Density-matrix conditions for m-xylylene in the Hubbard model

The molecule is C₈H₈, with the SMILES [CH2]c1cccc([CH2])c1. Its eight carbons, numbered in that order, have one π orbital each, and the eight bonds are 1–2–…–7, 2–8 and 6–8. The Hamiltonian is H = −t Σ hᵢⱼ + U Σ nᵢ↑nᵢ↓, where hᵢⱼ = Σσ (c†ᵢσ cⱼσ + h.c.) hops along a bond. Here t = 1 and U = 8, so energies are in units of t.

We bound E₀, the lowest energy of this finite lattice model with eight π electrons and any spin, by minimizing ⟨H⟩ under conditions that every two-electron density matrix obeys. The dual solutions are verified in interval arithmetic.

Bounds are rounded outwards (lower ones down, upper ones up, after a tiny safety margin that can shift even round values). Gaps, gains and their percentages come from the printed numbers.

The Hückel levels are ±2.175, ±1.414, ±1.126 and 0 (twice), so eight free electrons leave an open shell, with two in the two orbitals at 0. The best determinant found, with Sᶻ = 1, gives E₀ ≤ −1.961 and a Lanczos vector of spin 1 over 4900 determinants gives E₀ ≤ −2.518, a correlation energy of 0.557.

Averaged over spin rotations and the symmetry (1↔7, 2↔6, 3↔5), the one- and two-electron density matrices have 583 distinct entries, which fix ⟨H⟩ and are tied by ⟨Σnᵢ⟩ = 8 and ⟨c†c(Σnᵢ − 8)⟩ = 0. Condition D asks for ⟨A†A⟩ ≥ 0 for every combination A of products cc, which gives blocks of 36 singlet and 28 triplet pairs. Alone, it lets all 28 electron pairs take the ground state of two electrons with the one-body terms divided by 7. That energy is at least −0.5550 for a singlet and −0.5128 for a triplet, so E₀ ≥ 28×(−0.5550) = −15.5400. This puts 6.43 electrons in one orbital.

Q does the same for c†c†, and G for c†c less a constant, with 64 charge and 64 spin operators. T1 and T2 ask for ⟨A†A + AA†⟩ ≥ 0 with A made of ccc or of c†cc, in which three-electron terms cancel; T2 has 512 spin-½ and 224 spin-3/2 operators. Symmetry splits the blocks further.

conditions | largest block | seconds | E₀ ≥ | gap/correlation energy
DQ | 21 | 0.3 | −4.870 | 422%
DG | 34 | 1.2 | −3.061 | 97%
DQG | 34 | 1.3 | −3.000 | 87%
DQG + T1 | 85 | 4.1 | −2.757 | 43%
DQG + T2 terms within a bond | 34 | 1.7 | −2.959 | 79%
DQG + T2 terms on any two atoms | 92 | 2.6 | −2.702 | 33%
DQG + T1 + T2 | 260 | 33 | −2.612 | 17%

The optima found violate the missing conditions by these lowest eigenvalues, for A with a unit vector of coefficients over distinct products of spin orbitals.

optimum | Q (singlet, triplet) | G (charge, spin) | T1 (spin ½, 3/2) | T2 (spin ½, 3/2)
D | −2.7, −2.7 | −7.2, −19 | −2.9, −2.9 | −19, −19
DQ | imposed | −0.72, −0.70 | −0.25, −0.18 | −0.82, −0.88
DG | −0.038, −0.016 | imposed | −0.11, −0.064 | −0.17, −0.11
DQG | imposed | imposed | −0.10, −0.059 | −0.16, −0.10
DQG + T1 | imposed | imposed | imposed | −0.031, −0.044

A most violated T2 operator at the DQG optimum has 4%, 51% and 45% of its weight on one, two and three atoms. Of the 0.388 that T1 and T2 gain together, T1 alone brings 63% and T2 within bonds 11%. Taking one block out of DQG lowers its unrounded bound by 0.309 for G's spin block, 0.158 for G's charge block, 0.057 for D's singlets and 0.057 for Q's singlets, and by under 0.001 for D's triplets or Q's triplets. Some of the uncertified optimal moments compare with the symmetry-averaged trial state's as follows.

moment | DQ | DQG | all five | trial state
⟨n₁↑n₁↓⟩ | 0.022 | 0.021 | 0.020 | 0.020
⟨n₂↑n₂↓⟩ | 0.040 | 0.050 | 0.051 | 0.050
⟨n₃↑n₃↓⟩ | 0.031 | 0.037 | 0.038 | 0.036
⟨n₄↑n₄↓⟩ | 0.035 | 0.042 | 0.040 | 0.039
⟨n₈↑n₈↓⟩ | 0.030 | 0.034 | 0.036 | 0.034
⟨h₁₂⟩ | 0.935 | 0.670 | 0.630 | 0.639
⟨h₂₃⟩ | 0.716 | 0.628 | 0.579 | 0.534
⟨h₂₈⟩ | 0.800 | 0.648 | 0.602 | 0.567
⟨h₃₄⟩ | 0.986 | 0.717 | 0.675 | 0.653
⟨S₁·S₂⟩ | −0.995 | −0.465 | −0.407 | −0.419
⟨S₂·S₃⟩ | −0.542 | −0.342 | −0.314 | −0.296
⟨S₂·S₈⟩ | −0.677 | −0.361 | −0.335 | −0.330
⟨S₃·S₄⟩ | −0.989 | −0.446 | −0.426 | −0.425
natural occupation 3 | 1.712 | 1.471 | 1.428 | 1.410
natural occupation 4 | 1.000 | 1.000 | 1.000 | 1.000
natural occupation 5 | 1.000 | 1.000 | 0.999 | 1.000
natural occupation 6 | 0.288 | 0.529 | 0.573 | 0.590

As U varies, the first three rungs give these lower bounds.

U | best determinant | trial spin | E₀ ≤ | DQ | DG | DQG | last gap/correlation energy
−4 | −19.335 | 0 | −20.420 | −112.001 | −20.877 | −20.798 | 35%
1 | −7.690 | 1 | −7.791 | −8.150 | −7.859 | −7.846 | 54%
2 | −6.050 | 1 | −6.413 | −7.322 | −6.621 | −6.588 | 48%
4 | −3.709 | 1 | −4.420 | −6.203 | −4.876 | −4.811 | 55%
8 | −1.961 | 1 | −2.518 | −4.870 | −3.061 | −3.000 | 87%
16 | −0.995 | 1 | −1.310 | −3.492 | −1.710 | −1.682 | 118%